Closed-form bounds for a C₂₀H₁₄ hydrocarbon with four hexagons in the Hubbard model

The molecule is C₂₀H₁₄, with the SMILES C=CC=Cc1ccc2ccc3cccc4ccc1c2c34. Its 20 carbons, numbered in that order, have one π orbital each, and the 23 bonds are 1–2–…–20, 5–18, 8–19, 11–20 and 15–20. The Hamiltonian is H = −t Σ hᵢⱼ + U Σ nᵢ↑nᵢ↓, where hᵢⱼ = Σσ (c†ᵢσ cⱼσ + h.c.) hops along a bond. Here t = 1 and U = 12, so energies are in units of t.

We bracket E₀, the lowest energy of this finite lattice model with 20 π electrons, from the bond graph and its spectrum. Working figures are rounded, while bounds come from interval arithmetic.

Bounds are rounded outwards (lower ones down, upper ones up), and working figures to the nearest. Gaps and percentages come from the printed bounds.

The graph is bipartite, with the 10 atoms 1, 3, 5, 7, 9, 11, 13, 15, 17 and 19 on one sublattice and 10 on the other, so by Lieb's theorem the ground state has spin 0. Its adjacency matrix A has no zero eigenvalues, and the eigenvalues are ±x, where y = x² solves y¹⁰ − 23y⁹ + 220y⁸ − … + 36 = 0. So x = 2.55220, 2.09753, 1.83477, 1.67230, 1.36599, 1.27160, 1, 0.91976, 0.69829 and 0.32743. Dropping the repulsion gives E₀ ≥ −2Σx ≥ −27.480.

Langer and Mattis's bound splits H − 60 by spin, into two copies of Tσ + 3Σsᵢ(nᵢσ − ½), where Tσ is one spin's hopping and sᵢ = 2nᵢ,−σ − 1 = ±1 is conserved. With s the diagonal matrix of those signs, each is at least −½tr√(A² + 9 − 3(As + sA)). Changing sign on one sublattice reverses only the last term, so by concavity it can be dropped:
E₀ ≥ 60 − tr√(A² + 9) ≈ 60 − 2(3.9387 + 3.6606 + 3.5166 + 3.4346 + 3.2964 + 3.2584 + 3.1623 + 3.1378 + 3.0802 + 3.0178) = −7.0068, and the certified bound is E₀ ≥ −7.007.

Counting closed walks avoids the eigenvalues. From tr A² = 46, Jensen's inequality gives E₀ ≥ 60 − 20√(23/10 + 9) ≥ −7.231. The graph has 23 bonds, 33 two-bond paths, 49 three-bond paths, seven three-armed stars and four 6-cycles, so tr A⁴ = 2×23 + 4×33 = 178 and tr A⁶ = 2×23 + 12×33 + 6×49 + 12×7 + 12×4 = 868. The Gauss rule with these moments of y = x² has nodes at the roots of 361y² − 2293y + 2061, 1.084 and 5.268, with weights 14.187 and 5.813. It can only overestimate √(y + 9), whose fourth derivative is negative, so E₀ ≥ −7.009, which recovers 99% of the 0.224 that Jensen lost.

For upper bounds, let the two spins fill the negative levels of −A with opposite staggered potentials ±Δ. At Δ = 5.8, with ω = √(x² + Δ²), each eigenvalue ±x contributes −x²/ω to the hopping energy and Δ/ω to the total staggered moment.

x | eigenvalues | ω | x²/ω | Δ/ω
2.55220 | 2 | 6.33670 | 1.02794 | 0.91530
2.09753 | 2 | 6.16763 | 0.71334 | 0.94039
1.83477 | 2 | 6.08329 | 0.55338 | 0.95343
1.67230 | 2 | 6.03627 | 0.46330 | 0.96086
1.36599 | 2 | 5.95869 | 0.31314 | 0.97337
1.27160 | 2 | 5.93776 | 0.27232 | 0.97680
1.00000 | 2 | 5.88558 | 0.16991 | 0.98546
0.91976 | 2 | 5.87247 | 0.14405 | 0.98766
0.69829 | 2 | 5.84188 | 0.08347 | 0.99283
0.32743 | 2 | 5.80923 | 0.01846 | 0.99841

The hopping energy is −7.51862, and the moment per atom is m = 0.968451. Each atom's double occupancy is (1 − mᵢ²)/4, and uneven moments only lower the total, so this spin-density wave's repulsion is at most 60(1 − m²) ≈ 3.72616, and E₀ ≤ −3.792. A self-consistent unrestricted determinant reaches −3.795, with |n↑ − n↓| = 0.99 (1), 0.97 (2, 3, 4, 6, 7, 9, 10, 12, 13, 14, 16, 17) and 0.96 (5, 8, 11, 15, 18, 19, 20) on the atoms in brackets.

A product of singlets puts the six-electron ground state on the hexagons {5, 6, 7, 8, 18, 19} and {11, 12, 13, 14, 15, 20} (at most −1.3998 each) and the two-electron one on 1–2, 3–4, 9–10 and 16–17 (6 − √40 = −0.3246 each). The other seven bonds average to zero, so E₀ ≤ −4.097.

With the product of singlets, −7.007 ≤ E₀ ≤ −4.097, a gap of 71% of that state's binding energy from separate atoms. The ground state is also a trial state at any other U′, with energy E₀ + (U′ − 12)D, where D = Σ⟨nᵢ↑nᵢ↓⟩. Langer and Mattis's bound is −11.806 at U′ = 6 and −2.460 at U′ = 37, so (−2.460 + 4.097)/25 ≤ D ≤ (−4.097 + 11.806)/6. The mean double occupancy D/20 therefore lies between 0.003 and 0.065.